Sharing out the kinetic energy in H₆⁵⁺ as a piece of the simple cubic lattice

Nuclei 1–6, each of charge 1, are fixed at (0,0,1), (1,0,1), (1,1,0), (1,1,1), (2,1,1) and (3,1,1). An electron in ℝ³, at distances r₁, …, r₆ from them, has H = −½Δ − 1/r₁ − … − 1/r₆ in atomic units. How well do fragments of fewer than 6 nuclei bound its ground energy E from below?

Bounds are rounded outwards (lower ones down, upper ones up). Gaps, and the percentages of them closed, come from the printed bounds.

The point group is C₁, and no two sites are equivalent. The distances are
site | to 1 | to 2 | to 3 | to 4 | to 5 | to 6
1 | 0 | 1 | 1.73 | 1.41 | 2.24 | 3.16
2 | 1 | 0 | 1.41 | 1 | 1.41 | 2.24
3 | 1.73 | 1.41 | 0 | 1 | 1.41 | 2.24
4 | 1.41 | 1 | 1 | 0 | 1 | 2
5 | 2.24 | 1.41 | 1.41 | 1 | 0 | 1
6 | 3.16 | 2.24 | 2.24 | 2 | 1 | 0

If H is an average of Hamiltonians with charges on fewer sites, E is at least the average of their ground energies, since H's ground state is a trial state for each of these fragments. Single atoms do best with charge 6 each and the weights 1/6, 1/6, 1/6, 1/6, 1/6 and 1/6, which gives E ≥ −18. For more sites, a search with linear programs picks weights, and charges in steps of 0.5. Beyond pairs it skips some sets of sites, favouring the most spread out. Pairs are certified in spheroidal coordinates, larger fragments by Birman–Schwinger.

With nearest-neighbour pairs:
−½Δ − 3/r₁ − 3/r₂ (sites 1 apart) ≥ −8.199, weight 1/3
−½Δ − 3/r₃ − 3/r₄ (sites 1 apart) ≥ −8.199, weight 1/3
−½Δ − 3/r₅ − 3/r₆ (sites 1 apart) ≥ −8.199, weight 1/3
The charges add up: (1/3)(3) = 1 on {1}; (1/3)(3) = 1 on {2}; (1/3)(3) = 1 on {3}; (1/3)(3) = 1 on {4}; (1/3)(3) = 1 on {5}; (1/3)(3) = 1 on {6}. So E ≥ −(1/3)(8.199) − (1/3)(8.199) − (1/3)(8.199) ≥ −8.199.

With all pairs:
−½Δ − 3/r₁ − 3/r₅ (sites 2.24 apart) ≥ −5.905, weight 1/3
−½Δ − 3/r₂ − 3/r₃ (sites 1.41 apart) ≥ −6.981, weight 1/3
−½Δ − 3/r₄ − 3/r₆ (sites 2 apart) ≥ −6.108, weight 1/3
The charges add up: (1/3)(3) = 1 on {1}; (1/3)(3) = 1 on {2}; (1/3)(3) = 1 on {3}; (1/3)(3) = 1 on {4}; (1/3)(3) = 1 on {5}; (1/3)(3) = 1 on {6}. So E ≥ −(1/3)(5.905) − (1/3)(6.981) − (1/3)(6.108) ≥ −6.332.

With triples:
−½Δ − 2/r₁ − 2/r₄ − 2/r₆ (sites 1.41, 3.16, 2 apart) ≥ −4.608, weight 1/2
−½Δ − 2/r₂ − 2/r₃ − 2/r₅ (sites 1.41, 1.41, 1.41 apart) ≥ −5.508, weight 1/2
The charges add up: (1/2)(2) = 1 on {1}; (1/2)(2) = 1 on {2}; (1/2)(2) = 1 on {3}; (1/2)(2) = 1 on {4}; (1/2)(2) = 1 on {5}; (1/2)(2) = 1 on {6}. So E ≥ −(1/2)(4.608) − (1/2)(5.508) ≥ −5.058.

With quadruples:
−½Δ − 1/r₁ − 1/r₂ − 1.5/r₄ − 1.5/r₆ (sites 1, 1.41, 3.16, 1, 2.24, 2 apart) ≥ −3.719, weight 2/35
−½Δ − 1.5/r₁ − 1/r₂ − 1.5/r₄ − 2/r₆ ≥ −4.455, weight 1/35
−½Δ − 1.5/r₁ − 1.5/r₂ − 2/r₄ − 2.5/r₆ ≥ −6.175, weight 4/35
−½Δ − 1.5/r₁ − 1/r₃ − 1.5/r₄ − 1.5/r₆ (sites 1.73, 1.41, 3.16, 1, 2.24, 2 apart) ≥ −3.991, weight 2/35
−½Δ − 1.5/r₁ − 1/r₃ − 1.5/r₄ − 2/r₆ ≥ −4.252, weight 1/5
−½Δ − 2/r₁ − 1.5/r₄ − 1.5/r₅ − 0.5/r₆ (sites 1.41, 2.24, 3.16, 1, 2, 1 apart) ≥ −4.438, weight 6/35
−½Δ − 2/r₂ − 2/r₃ − 2/r₅ (sites 1.41, 1.41, 1.41 apart) ≥ −5.508, weight 13/35
The charges add up: (2/35)(1) + (1/35)(1.5) + (4/35)(1.5) + (2/35)(1.5) + (1/5)(1.5) + (6/35)(2) = 1 on {1}; (2/35)(1) + (1/35)(1) + (4/35)(1.5) + (13/35)(2) = 1 on {2}; (2/35)(1) + (1/5)(1) + (13/35)(2) = 1 on {3}; (2/35)(1.5) + (1/35)(1.5) + (4/35)(2) + (2/35)(1.5) + (1/5)(1.5) + (6/35)(1.5) = 1 on {4}; (6/35)(1.5) + (13/35)(2) = 1 on {5}; (2/35)(1.5) + (1/35)(2) + (4/35)(2.5) + (2/35)(1.5) + (1/5)(2) + (6/35)(0.5) = 1 on {6}. So E ≥ −(2/35)(3.719) − (1/35)(4.455) − (4/35)(6.175) − (2/35)(3.991) − (1/5)(4.252) − (6/35)(4.438) − (13/35)(5.508) ≥ −4.931.

All 6 nuclei together, with 8 Sturmian shells each, give −4.595 ≤ E ≤ −4.582 in 2.7 s. Gaps are measured from −4.582.
fragments | site sets tried | lower | gap/(−E) | previous gap closed | added time
atoms | 6 | −18 | 293% | – | –
nearest-neighbour pairs | 5 | −8.199 | 79% | 73% | 0.1 s
all pairs | 15 | −6.332 | 38% | 52% | 0.4 s
triples | 9 | −5.058 | 10% | 73% | 8.4 s
quadruples | 6 | −4.931 | 7.6% | 27% | 34 s

By weight, the chosen pairs are 1.88 apart, against 1.62 over all 15 pairs. Searching again without one pair takes −6.332 to −6.623 for {4,6}, −6.505 for {1,5} and −6.505 for {2,3}. The pair bound lets each fragment choose its own state, with these uncertified moments:
state | ⟨−½Δ⟩ | ⟨1/r⟩ at 1 | ⟨1/r⟩ at 2 | ⟨1/r⟩ at 3 | ⟨1/r⟩ at 4 | ⟨1/r⟩ at 5 | ⟨1/r⟩ at 6
{1,5}, charges 3, 3 | 4.24 | 1.69 | – | – | – | 1.69 | –
{2,3}, charges 3, 3 | 3.93 | – | 1.82 | 1.82 | – | – | –
{4,6}, charges 3, 3 | 4.13 | – | – | – | 1.71 | – | 1.71
all 6 | 1.3 | 0.754 | 1.15 | 1.00 | 1.39 | 1.06 | 0.567
On average they pay 4.10 of kinetic energy for 10.4 of attraction, where the real state pays 1.3 for 5.9.

The nuclei repel by at least 10.56, so the −8.199 from nearest-neighbour pairs, unlike the atoms' bound, puts this geometry above −0.5, the energy of hydrogen and 5 distant bare nuclei.